Choosing N-representability conditions beyond P, Q and G: H₆⁻ on a square lattice with spacing 1.15 Å

H₆⁻, on the sites (0,0), (0,1), (0,2), (1,0), (1,1), (1,2) of a square lattice with spacing 1.15 Å. We keep all 7 electrons, in 6 delocalized ROHF/6-31G orbitals of the quartet, named by their main parts. Filled in the mean field: 1 = s(H1) + s(H2) + s(H3) + s(H4) + s(H5) + s(H6), 2 = s(H1) − s(H3) + s(H4) − s(H6). Half filled: 3 = s(H1) + s(H2) + s(H3) − s(H4) − s(H5) − s(H6), 4 = s(H1) − s(H2) + s(H3) + s(H4) − s(H5) + s(H6), 5 = s(H1) − s(H3) − s(H4) + s(H6). Empty: 6 = s(H1) − s(H2) + s(H3) − s(H4) + s(H5) − s(H6).

H = Σ h_pq E_pq + ½ Σ (pq|rs)(E_pq E_rs − δ_qr E_ps), where E_pq = a_p†a_q + b_p†b_q, and a and b annihilate up and down electrons. Our bounds are for this finite model, defined by these rounded integrals, with h_pq = h_qp, (pq|rs) = (qp|rs) = (rs|pq) and all others zero. All energies are in millihartree.
h11 = −2567, h22 = −2148, h33 = −2083, h44 = −1884, h55 = −1680, h66 = −1568, h14 = 215, h36 = 153
(11|11) = 439, (11|22) = 369, (11|33) = 396, (11|44) = 383, (11|55) = 331, (11|66) = 437, (22|22) = 375, (22|33) = 337, (22|44) = 344, (22|55) = 333, (22|66) = 372, (33|33) = 380, (33|44) = 349, (33|55) = 319, (33|66) = 405, (44|44) = 357, (44|55) = 310, (44|66) = 392, (55|55) = 318, (55|66) = 341, (66|66) = 465
(12|12) = 102, (13|13) = 95, (14|14) = 70, (15|15) = 38, (16|16) = 56, (23|23) = 39, (24|24) = 81, (25|25) = 76, (26|26) = 43, (34|34) = 36, (35|35) = 78, (36|36) = 73, (45|45) = 29, (46|46) = 90, (56|56) = 71
(11|14) = −64, (11|36) = −53, (22|14) = 8, (22|36) = 15, (33|14) = −54, (33|36) = −49, (44|14) = −37, (44|36) = −33, (55|14) = 4, (55|36) = 13, (66|14) = −61, (66|36) = −56
(12|24) = 81, (12|35) = 83, (12|56) = 77, (13|16) = −25, (13|25) = 67, (13|34) = −26, (13|46) = 87, (14|36) = 66, (15|23) = 39, (15|26) = 36, (15|45) = 28, (16|25) = 18, (16|34) = 43, (16|46) = −25, (23|26) = 37, (23|45) = 29, (24|35) = 67, (24|56) = 71, (25|34) = 11, (25|46) = 63, (26|45) = 34, (34|46) = −22, (35|56) = 69

How cheaply can we bound the energy E of the lowest quartet to within 1.5? The variational 2-RDM (two-electron reduced density matrix) lower bound, or bootstrap, is a semidefinite program. Its unknowns are the one- and two-body moments (expectation values), and it minimizes ⟨H⟩ under conditions that the true state meets. The moments that it finds, the minimizer, need not be those of any state. They can be taken real, and averaged over spin rotations and the changes of orbitals' signs that leave H unchanged. For an open shell, averaging over rotations makes the program smaller but the bound weaker. We start with the sum rules ⟨N⟩ = 7, ⟨E_pq N⟩ = 7⟨E_pq⟩ and ⟨S²⟩ = 15/4, and with ⟨O†O⟩ ≥ 0 for every O that removes two electrons (the P condition), adds two (Q) or moves one (G). At each step we try further conditions, going on to larger ones, up to a limit, if none gains much. We shortlist them by their results, and from that list keep the cheapest that meets the target, or else the cheapest that gains at least half as much as the best.

For orbital 1, say, n1 = E11, m1 = 2 − n1, q1 = n1 − 1, S1 is its spin, and s1 and d1 project on single and double occupation. A configuration lists the number of electrons in each orbital. The upper bound comes from a truncated configuration-interaction (CI) trial state, here CI in the configurations 221110, 122011, 211201, 211021, 120211, 202111, 111121, 021112, 201112, 112120, 022111 and 121210, at −8336.26. Its main configurations, with their weights rounded down, are 221110 97.1%, 122011 0.85%, 211201 0.63%, 211021 0.50%, 120211 0.27%, 202111 0.15%. We build several such states with the help of full CI, which is affordable here, and pick one with a small error. Full CI also guides the search, by showing how much is left to gain. Numbers are computed in floating point unless they are called proved. Proved bounds are rounded outwards. Unproved energies and gains can be off by 1 in their last digit, as we round them so that they add up. Working uses the printed numbers, an expectation value given without working uses the unrounded moments, and a 0 may be a small number rounded.

Step 1. P, Q and G give −8355.33, which leaves a gap of 19.07. We show a few of the moments, rounded, in units of 10⁻³. We mostly pick ones that differ a lot from the trial state's, or that a test below depends on.
moment | meaning | trial state | minimizer
d6 | orbital 6 doubly occupied | 2 | 17
q3 | excess electrons in orbital 3 | 9 | 35
s4 | orbital 4 singly occupied | 977 | 998
S2·S6 | spin correlation of orbital 2 and orbital 6 | 2 | 6
S5·S6 | spin correlation of orbital 5 and orbital 6 | 3 | −6
E41E63 | electrons from orbital 1 to orbital 4 and from orbital 3 to orbital 6 | −54 | −104
E42E65 | electrons from orbital 2 to orbital 4 and from orbital 5 to orbital 6 | −81 | −135
Against the trial state, the minimizer changes the terms of H that move no electrons by +18.6. Among the others, it saves most on moving two electrons from orbitals 2 and 5 to orbitals 4 and 6 (−7.7), then two electrons from orbitals 1 and 3 to orbitals 4 and 6 (−6.9), then two electrons from orbitals 2 and 4 to orbitals 5 and 6 (−6.0).

Erdahl's T1 condition is ⟨O†O + OO†⟩ ≥ 0 for any sum O of products of three annihilators. The three-body terms cancel. T2 is like T1, but for products of a creator followed by two annihilators. The negative eigenvalues of the whole T1 matrix, over spin orbitals, add up to −264 in those units, with most weight on products of the orbitals 255 (8%), 236 (8%), 446 (8%) and 144 (7%). Those of T2 add up to −1153, led by 6†26 (5%), 6†46 (4%), 6†16 (4%) and 6†44 (3%).

To find the numbered tests, we scan thousands of simple inequalities at the minimizer, and pick a few that it breaks, favouring short ones with a large estimated gain. For contrast, we sometimes add one that it meets.

(1) The spin of orbital 2 can couple to orbital 6 only while that holds one electron, and S2·S6 is −¾ in a singlet and ¼ in a triplet. So S2·S6 ≤ ¼ s6.
⟨¼ s6 − S2·S6⟩ = ¼(5) − 6 = −4.75, which is impossible. The trial state gives 4.1.

(2) The spin of orbital 6 can't pair fully with orbitals 4 and 5 at once. They have spin j ≤ 1, and its product with a spin ½ is at least −(j + 1)/2. So S6·(S4 + S5) ≥ −s6.
⟨s6 + S4·S6 + S5·S6⟩ = 5 + (−8) + (−6) = −9, which is impossible. The trial state gives 29.9. Mixing in 9/38.9 ≈ 23% of the trial state would repair it, so alone it can close at most that much of the gap.

(3) Let T = S1 + S4 + S6, the spin of orbitals 1, 4 and 6, and X = s4 − s1 − s6. If just 4 is singly occupied, X = 1 and a spin is left over, so T² ≥ ¾. Otherwise X ≤ 0. So T² ≥ ¾X.
⟨T² − ¾X⟩ = ⟨(3/2) s1 + (3/2) s6 + 2 S1·S4 + 2 S1·S6 + 2 S4·S6⟩ = (3/2)(26) + (3/2)(5) + 2(−1) + 2(5) + 2(−8) = 38.5, so it holds. The trial state gives 68.

T2′ extends T2 by letting each of its two squares add its own single annihilators, on any of the same orbitals, to O. Braces limit O to some orbitals. Three sets in braces give the orbitals for each of O's three factors. Doublet or quartet limits O to that spin. We can ask that a few orbitals have a positive reduced density matrix, with only the electron numbers and spins that the other orbitals can complete. Its higher moments are new unknowns, shared with any other condition on those orbitals.
A condition's cost is its number of Lagrange multipliers: one for an equation or inequality, and r(r + 1)/2 for each spin block with r rows, which makes 2034 for P, Q and G. Its least eigenvalue is that of its matrix at the current minimizer, in the moments' units, with a row for each distinct product of operators. Its gain is the rise in the bound when we add it and solve again. A density matrix has a row for each allowed state. Higher moments are chosen to make the least eigenvalue as large as possible, even where kept conditions share them.
To search for good orbitals for a type of condition, we estimate the gains of many choices, solve with up to three of the most promising, and list the best. Other candidates may just take the orbitals of a numbered test. In all we solve with 23 conditions, and list 10.
condition | cost | least eigenvalue | gain
(2) alone | 1 | – | 0.48
density matrix of {2,6} | 14 | −2.5 | 0.85
(1) for every choice of orbitals | 30 | – | 1.14
T1 on {2,3,6} | 37 | −4.3 | 0.69
quartet T2 on {2,4,6} | 45 | −3.9 | 0.38
(2) for every choice of orbitals | 60 | – | 0.48
T2′ on {2,6} | 81 | −8.2 | 0.71
T2′ on {2,6}†{4,5}{4,5} | 139 | −19 | 2.97
T1 on {2,4,5,6} | 220 | −17 | 3.19
density matrix of {1,3,4,6} | 372 | −1.4 | 7.80
We keep the density matrix of {1,3,4,6}, and the gap falls to 11.27.

Step 2. The unit is now 10⁻⁴.
moment | meaning | trial state | minimizer
m2 | holes in orbital 2 | 182 | 374
s3 | orbital 3 singly occupied | 9860 | 9687
S2·S3 | spin correlation of orbital 2 and orbital 3 | 28 | 54
E65² | a pair from orbital 5 to orbital 6 | 0 | −77
E42E65 | electrons from orbital 2 to orbital 4 and from orbital 5 to orbital 6 | −807 | −1232

The negative eigenvalues of T1 add up to −1116, led by 255 (10%), 246 (9%), 345 (8%) and 446 (8%). Those of T2 add up to −4586, led by 5†46 (5%), 6†55 (4%), 5†24 (4%) and 4†55 (3%).

(4) While orbital 3 holds one electron, the other orbitals have spin 1 or 2, to make 3/2 in all. Then S3·S = ½(S² + S3² − (S − S3)²) is 5/4 or −¾. So S3·S ≤ (5/4) s3.
⟨S3·S⟩ = ⟨¾ s3 + S1·S3 + S2·S3 + S3·S4 + S3·S5 + S3·S6⟩ = ¾(9687) + 1 + 54 + 2407 + 2424 + 3 ≈ 12154
⟨(5/4) s3 − S3·S⟩ = (5/4)(9687) − 12154 ≈ −45, which is impossible. The trial state gives 0.

(5) An orbital that is empty or doubly occupied acts as a spin ½ (Anderson's pseudospin), which adding a pair flips. W = ¼[(n5 − 1)(n6 − 1) − (E56² + E65²)] is a product of the pseudospins of orbitals 5 and 6. It is ¼ or −¾ if neither is singly occupied, and otherwise 0. So W ≤ ¼(1 − s5).
⟨¼(1 − s5) − W⟩ = ⟨¼ + ¼ q5 − ¼ s5 − ¼ q5n6 + ½ E65²⟩ = 2500 + ¼(20) − ¼(9921) − ¼(109) + ½(−77) = −41, which is impossible. The trial state gives 36. So alone it can close at most 41/77 ≈ 53% of the gap.

We solve with 26 conditions, and list 12.
condition | cost | least eigenvalue | gain
(5) alone | 1 | – | 0.34
(4) alone | 1 | – | 0.49
(4) for every choice of orbitals | 6 | – | 0.49
(5) for every choice of orbitals | 30 | – | 0.34
density matrix of {4,5,6} | 76 | −11 | 1.15
T2′ on {4,5} | 81 | −56 | 0.34
T1 on {2,4,5,6} | 220 | −90 | 1.63
quartet T2 on {1,2,3,4} | 300 | 72 | 0.00
density matrix of {2,4,5,6} | 372 | −14 | 5.41
T2′ on {4,5,6} | 606 | −56 | 0.70
T2 on {2,4,5,6}†{4,5,6}{4,5,6} | 744 | −119 | 1.77
T1 on {2,3,4,5,6} | 875 | −95 | 2.82
We keep the density matrix of {2,4,5,6}, and the gap falls to 5.86.

Step 3.
moment | meaning | trial state | minimizer
m2 | holes in orbital 2 | 182 | 286
q4 | excess electrons in orbital 4 | −44 | 22
s5 | orbital 5 singly occupied | 9865 | 9814
S3·S5 | spin correlation of orbital 3 and orbital 5 | 2433 | 2459
E51E62 | electrons from orbital 1 to orbital 5 and from orbital 2 to orbital 6 | −390 | −665

The negative eigenvalues of T1 add up to −243, led by 345 (18%), 356 (17%), 256 (10%) and 235 (10%). Those of T2 add up to −1362, led by 5†36 (4%), 2†35 (3%), 2†16 (3%) and 3†25 (3%).

(6) While orbital 5 holds one electron, the other orbitals have spin 1 or 2, to make 3/2 in all. Then S5·S = ½(S² + S5² − (S − S5)²) is 5/4 or −¾. So S5·S ≤ (5/4) s5.
⟨S5·S⟩ = ⟨¾ s5 + S1·S5 + S2·S5 + S3·S5 + S4·S5 + S5·S6⟩ = ¾(9814) + 29 + 6 + 2459 + 2436 + 13 = 12303.5
⟨(5/4) s5 − S5·S⟩ = (5/4)(9814) − 12303.5 = −36, which is impossible. The trial state gives 0.

We solve with 21 conditions, and list 10.
condition | cost | least eigenvalue | gain
(6) alone | 1 | – | 0.38
(6) for every choice of orbitals | 6 | – | 0.58
quartet T2 on {1,2,3} | 45 | 79 | 0.00
density matrix of {2,3,5} | 76 | −4.0 | 0.44
T2′ on {3,5} | 81 | −10 | 0.02
density matrices of {2,3,5} and {3,5,6} | 152 | −4.0 | 0.67
density matrix of {1,2,3,5} | 372 | −2.1 | 1.34
T2′ on {3,5,6} | 606 | −21 | 0.08
T1 on {2,3,4,5,6} | 875 | −22 | 0.33
all of T1 | 2695 | −30 | 1.57
The last addition has cut the gain of T1 on {2,3,4,5,6} from 2.82 to 0.33. We keep the density matrix of {1,2,3,5}, and the gap falls to 4.52.

Step 4.
moment | meaning | trial state | minimizer
m2 | holes in orbital 2 | 182 | 284
q4 | excess electrons in orbital 4 | −44 | 5
m1m2 | holes in orbital 1 times holes in orbital 2 | 20 | 115
E62² | a pair from orbital 2 to orbital 6 | −569 | −906
E51E62 | electrons from orbital 1 to orbital 5 and from orbital 2 to orbital 6 | −390 | −636
Against the trial state, the minimizer changes the terms of H that move no electrons by +5.9. Among the others, it saves most on moving two electrons from orbitals 1 and 2 to orbitals 5 and 6 (−1.8), then a pair from orbital 2 to orbital 6 (−1.4), then two electrons from orbitals 1 and 2 to orbitals 3 and 5 (−1.1).

The negative eigenvalues of T1 add up to −213, led by 256 (12%), 345 (12%), 156 (11%) and 456 (9%). Those of T2 add up to −941, led by 2†16 (4%), 5†36 (3%), 6†56 (3%) and 6†45 (3%).

We solve with 8 conditions, and list 5.
condition | cost | least eigenvalue | gain
density matrices of {1,2,4}, {1,2,6}, {1,4,5} and {1,5,6} | 304 | −2.2 | 0.85
density matrix of {1,2,4,5} | 372 | −0.97 | 1.05
T1 on {2,3,4,5,6} | 875 | −18 | 0.14
all of T1 | 2695 | −25 | 0.81
all of T2 | 27531 | −42 | 2.58
We keep all of T2, and the gap falls to 1.94.

We stop here, as the conditions have grown too costly.

These four additions cost 28647, and fall short of the target. Leaving out each addition in turn would lose 0.72, 0.19, 0.24 and 2.58. For comparison, P, Q and G would leave 8.52 with all of T1 at a cost of 2695, or 1.83 with all of T2′ at a cost of 30201.

For the member of the multiplet with Sz = S, which S₊ annihilates, instead of the average over rotations, P, Q and G alone would cost 5772 and leave an energy gap of 0.57.

For the conditions that we kept, the Lagrange multipliers write H as a constant plus terms with nonnegative expectation values (a sum-of-squares certificate, too long to print). Rounding them and the trial state, checking in exact arithmetic and rounding the result outwards proves −8338.20 ≤ E ≤ −8336.25.
Evaluating the certificate in the trial state shows where the remaining gap is, rounded so as to add up: 0.17 in P, 0.11 in Q, 0.09 in G, 0.16 in the density matrix of {1,3,4,6}, 0.09 in the density matrix of {2,4,5,6}, 0.04 in the density matrix of {1,2,3,5} and 1.28 in all of T2. Full CI gives −8336.65, so 0.39 of the gap is the trial state's own error.